Spin-polarized electrons in the n = 1 Landau level at ν = 2/7 with Thomas–Fermi repulsion: bounds in the thermodynamic limit

Spin-polarized electrons are restricted to the n = 1 Landau level of the infinite plane, at filling ν = 2/7. In units of the magnetic length ℓ and e²/ℓ, the potential's Fourier transform is 2πf(q)/q with f = q/(1/2 + q), the level's form factor is F(q) exp(−q²/4) with F = 1 − (1/2) q², and a uniform background cancels the q = 0 term. Bound e, the least energy per particle of a translation-invariant state.

Bounds are rounded outwards (lower ones down, upper ones up). Gaps come from the printed numbers.

A full level has the exchange energy −X, with X = ½∫ f F² exp(−q²/2) dq ≈ 0.24526 (rounded up), and uniform Hartree–Fock has e₀ = −νX ≈ −0.0701. Fourier components b_G of the local filling add Σ b_G² U(G)/(2ν), where U is the direct minus the exchange potential. These periodic states (the crystals are triangular), averaged over translations, bound e from above. Each shows its first shells with |b_G| > 0.002, with U at the unrounded G, and r collects the other shells and the rounding.
Stripes of wave number 1.25, G ≈ 1.25, 2.50, 3.75: e₀ + (7/4)·[2·0.249²·(−0.153) + 2·0.155²·(−0.102) + 2·0.046²·(−0.064) + r] ≤ −0.112, with r ≈ −0.0002.
Electron crystal, G ≈ 1.44, 2.49, 2.88: e₀ + (7/4)·[6·0.170²·(−0.148) + 6·0.060²·(−0.102) + 6·0.036²·(−0.098) + r] ≤ −0.1202, with r ≈ −2×10⁻⁵.
Two-electron bubbles, G ≈ 1.02, 1.76, 2.04: e₀ + (7/4)·[6·0.163²·(−0.122) + 6·0.029²·(−0.121) + 6·0.004²·(−0.107) + r] ≤ −0.111, with r ≈ −0.0035.
Three-electron bubbles, G ≈ 0.83, 1.44, 1.66: e₀ + (7/4)·[6·0.162²·(−0.043) + 6·0.024²·(−0.148) + 6·0.009²·(−0.129) + r] ≤ −0.088, with r ≈ −0.003.

The pair projector on relative angular momentum m has the Fourier transform 4π L_m(q²) exp(−q²/2), with Laguerre's L_m. A positive-definite interaction costs at least its Hartree energy less its self-energy, which for that projector is ν − (−1)^m per particle. Pairs with even m don't occur, so their energies can be changed freely, and the others can be lowered. So add any pair energies w_m with w_m ≤ 0 for odd m and P(q) = f F² + 2q Σ w_m L_m(q²) ≥ 0 for q ≥ 0. Then e ≥ −X − (5/7) Σ_even w_m + (9/7) Σ_odd w_m.
With w₀, …, w₄ = −0.089, −0.0035, −0.0828, −0.0101, 0.0001, Σ w_m L_m(x) = −0.1853 + 0.199 x − 0.1125 x²/2! + 0.0097 x³/3! + 0.0001 x⁴/4!, at x = q². An exact root count shows P ≥ 0, with local minima of 0.00025 at q ≈ 1.48 and 0.017 at q ≈ 2.89. So e ≥ −0.24526 + (−5/7)·(−0.1717) + (9/7)·(−0.0136) ≥ −0.1402.
With w₀, …, w₆ = −0.1099, −0.0148, −0.091, −0.0143, −0.0023, 0, 0.0004, Σ w_m L_m(x) = −0.2319 + 0.2465 x − 0.1417 x²/2! + 0.0155 x³/3! + 0.0037 x⁴/4! − 0.0024 x⁵/5! + 0.0004 x⁶/6!, at x = q². An exact root count shows P ≥ 0, with local minima of 0.00027 at q ≈ 1.45, 0.0041 at q ≈ 2.67 and 0.10 at q ≈ 3.76. So e ≥ −0.24526 + (−5/7)·(−0.2028) + (9/7)·(−0.0291) ≥ −0.1379.

The table gives the best such bound, with w_m to six places, as more m are used, so its rows are separate certificates that can beat the more coarsely rounded working above. It also describes the dual optimum (uncertified): the rings where P = 0, which carry all its structure factor, and its pairs per particle in each channel, which would be 4/7 without correlations.
m ≤ | e ≥ | gap | first rings, q | pairs, m = 1, 3, … | time
0 | −0.2453 | 250% | – | – | 50 ms
2 | −0.2453 | 250% | – | – | 0.1 s
4 | −0.1398 | 39% | 1.48, 2.91 | 0, 0 | 0.4 s
6 | −0.1377 | 35% | 1.46, 2.68, 3.83 | 0, 0, 1.07 | 0.4 s
8 | −0.1377 | 35% | 1.46, 2.68, 3.83 | 0, 0, 1.07, 3.00 | 0.2 s
12 | −0.1374 | 34% | 1.45, 2.56, 3.29 | 0, 0, 1.25, 2.13 | 0.3 s
20 | −0.1372 | 34% | 1.44, 2.31, 2.86 | 0, 0, 1.37, 1.78 | 0.7 s
32 | −0.1372 | 34% | 1.44, 2.28, 2.80 | 0, 0, 1.37, 1.78 | 0.7 s
So −0.1372 ≤ e ≤ −0.1202, with the lower bound from the row m ≤ 20, whose own certificate isn't printed. Gaps are shares of e₀ − (−0.1202) = 0.0501, and include the trial state's error.

Other fillings, with m ≤ 20:
ν | e ≥ | e ≤ | best state tried
1/6 | −0.0993 | −0.0944 | electron crystal
1/4 | −0.1283 | −0.1146 | electron crystal
1/3 | −0.1472 | −0.1265 | electron crystal
2/5 | −0.1591 | −0.1392 | two-electron bubbles
1/2 | −0.1760 | −0.1561 | two-electron bubbles